Heisenberg dimer with a staggered mode

With Pauli matrices X, Y, Z, and no cut-off on the quanta, whose energy is the unit,
H = h + a†a + gV(a + a†), g = 0.6,
h = 0.5(Z₁ + Z₂) + 0.25(X₁X₂ + Y₁Y₂ + Z₁Z₂),
V = Z₁ − Z₂.
Enclose the lowest energy E.

Bounds, which may include a small safety margin, are rounded outwards (lower ones down, upper ones up). Gaps come from the printed numbers.

h has the lowest level −0.750. With |A|² = A†A, dropping |a + gV|² leaves h − 0.36V² ≥ −2.190, where
V² = 2 − 2Z₁Z₂.
The bound ignores the commutators
C = [h, V] = i(X₁Y₂ − Y₁X₂),
D = [V, C] = −4(X₁X₂ + Y₁Y₂),
C†C = 2 − 2Z₁Z₂.

Eigenstates have ⟨[H, Va]⟩ = ⟨(C − V)a − gV²⟩ = 0. Adding cg times this and its adjoint turns the square into |a + g(1 − c)V − gcC|², and leaves h − g²[(1 + c²)V² − c(1 − c)D + c²C†C]. Its lowest level, a lower bound on E for any c, is at least −1.960 at c = 0.1, −1.888 at 0.15, −1.845 at 0.2, −1.911 at 0.25 and −2.055 at 0.3 (near the best of eleven values tried, 6 ms in all). For c = 0.2 the operator is
h − 0.3744V² + 0.0576D − 0.0144C†C = −0.7776 + 0.5(Z₁ + Z₂) + 0.0196(X₁X₂ + Y₁Y₂) + 1.0276Z₁Z₂.

The adiabatic bound works with the coordinate q = (a + a†)/2 instead. The zero-point energy of an oscillator of frequency κ gives a†a ≥ (1 − κ²)q² − (1 − κ)/2, and what is left can be minimized at each q. The lowest level of h + 1.2qV is concave in q, so it lies above its chords, and its slope is at most 2.4 in size. At q = 0, ±0.2, …, ±1.4 it is at least −0.751, −0.944, −1.333, −1.775, −2.235, −2.702, −3.174, −3.647. With κ = 0.15 the worst piece is −0.336 − 2.365q + 0.9775q² − 0.425, at q ≈ 1.210, so E ≥ −2.192. A finer and wider grid gives −2.191 at κ = 0.15, and a coherent state at q = 1.2 gives E ≤ −1.733.

Ritz gives −1.312 with 1 quantum, −1.557 with 2, −1.742 with 4 and −1.773867 with 8. From below, E ≥ x if every 4×4 pivot Fₙ = h + n − x − (n + 1)g²VFₙ₊₁⁻¹V is positive, where a completed square shows Fₙ ≥ n/2 for large n. With that and Ritz at 21 quanta, E is in [−1.7739564, −1.7739563] (30 ms). Relative to the shift from h's level (≈ 1.02) the gaps are 41% (square), 7.0% (commutator) and 41% (adiabatic).

uncertified means | h | V² | D | C†C
lowest level at c = 0 | −0.75 | 4.00 | 8.00 | 4.00
at c = 0.2 | −0.75 | 4.00 | 8.00 | 4.00
Ritz state, with ⟨a†a⟩ ≈ 1.2 | −0.39 | 4.00 | 2.26 | 4.00

As g varies, with the lower bounds on the left:
g | square | commutator (c) | adiabatic (κ) | E | coherent state
0.15 | −0.840 | −0.818 (0.25) | −0.843 (0.85) | [−0.797, −0.796] | −0.749
0.3 | −1.110 | −1.021 (0.25) | −1.111 (0.5) | [−0.948, −0.947] | −0.783
0.45 | −1.560 | −1.358 (0.25) | −1.561 (0.3) | [−1.251, −1.250] | −1.137
0.6 | −2.190 | −1.845 (0.2) | −2.191 (0.15) | [−1.774, −1.773] | −1.733
0.9 | −3.990 | −3.639 (0.1) | −3.992 (0.1) | [−3.512, −3.511] | −3.509
1.2 | −6.510 | −6.087 (0.05) | −6.511 (0.05) | [−6.022, −6.021] | −6.020